Two fermions and an impurity in a one-dimensional trap

Two identical fermions A of mass 1 and an atom B of mass 1 move on a continuous line, each in a harmonic trap with ħ = ω = 1. Pairs repel by gδ(x − x′), with g(AB) = 5. E is the lowest level of even parity of the internal motion, without the centre of mass's ½.

Bounds are rounded outwards (lower ones down, upper ones up); a tiny safety margin can shift even round values. Gaps come from the printed numbers.

In mass-scaled coordinates this is a plane oscillator, where a pair of reduced mass μ makes a δ line of strength γ = g√μ: 5√(1/2) = 3.5355 for AB. Each ordering fills a wedge of angle φ, with cos²φ = (1/2) × (1/2)/1² = 1/4 (60.00°) for AAB and cos²φ = (1/2) × (1/2)/1² = 1/4 (60.00°) for ABA. Free levels are 3, 5, 5, 7, 7, 7, 9, 9, …, and hard cores on all three pairs give 1 + 180°/60.00° in AAB, so 3 ≤ E ≤ 4.

In the free state with (1, 1) quanta along and across AA, √π V = 2 × 3.5355 × 9/16 ≈ 3.977, so first order estimates 3 + 3.977/√π = 5.244, beyond even the hard-core value.

Weinstein weakens each line by letting it act on only n Hermite modes. With G their free resolvent, each negative eigenvalue of 1/γ + G(ε) is a level lifted above ε. Take ε = 3.33 and the mode exp(−x²/2), which leaves 2.83 for the motion across. On one line G = Γ(−1.165)/2Γ(−0.665) = −0.7316. Between lines √π G = Σⱼ C(2j, j) 4⁻ʲ cos²ʲφ/(2j + 1 − ε):
AB and the other AB: −1/2.33 − (1/8)/0.33 + (3/128)/1.67 + (5/1024)/3.67 + 0.00107/5.67 + …, so the whole series gives G = −0.4471.
On the normalized difference of the AB modes, 1/γ + G = 0.2828 − 0.7316 + 0.4471 ≈ −0.0017. Of one free level under 3.33, none can stay, so E ≥ 3.33. At 3.38, 0.088 lifts zero of one, too few.

Rayleigh–Ritz with polynomials in each wedge's polar coordinates gives upper bounds. Gaps are relative to the shift from 3, about 0.759.
n | trial functions | lower | upper | gap | time
1 | hard cores | 3.33 | 4.00 | 88% | 40 ms
2 | 10 | 3.759 | 3.818 | 7.8% | 40 ms
4 | 36 | 3.759363 | 3.759375 | 0.0016% | 50 ms
8 | 78 | 3.75936325 | 3.75936327 | 2.6×10⁻⁶% | 60 ms
So 3.75936325 ≤ E ≤ 3.75936327.

The same methods enclose the other low levels of this symmetry.
level | free | bounds (lower at n = 8) | all cores hard
second | 5 | [5.713094, 5.713095] | 3 + 180°/60.00° ≈ 6.000 in AAB
third | 5 | [6.161239, 6.161240] | 1 + 360°/60.00° ≈ 7.000 in AAB
fourth | 7 | [7.000000, 7.000001] | 1 + 360°/60.00° ≈ 7.000 in ABA
fifth | 7 | [7.675098, 7.675099] | 5 + 180°/60.00° ≈ 8.000 in AAB
sixth | 7 | [8.113129, 8.113132] | 3 + 360°/60.00° ≈ 9.000 in AAB

Scaling all couplings:
g(AB) | lower at n = 16 | upper
0.5 | 3.1940867 | 3.1940868
2.5 | 3.5894698 | 3.5894699
10 | 3.8713662 | 3.8713663
50 | 3.9732562 | 3.9732563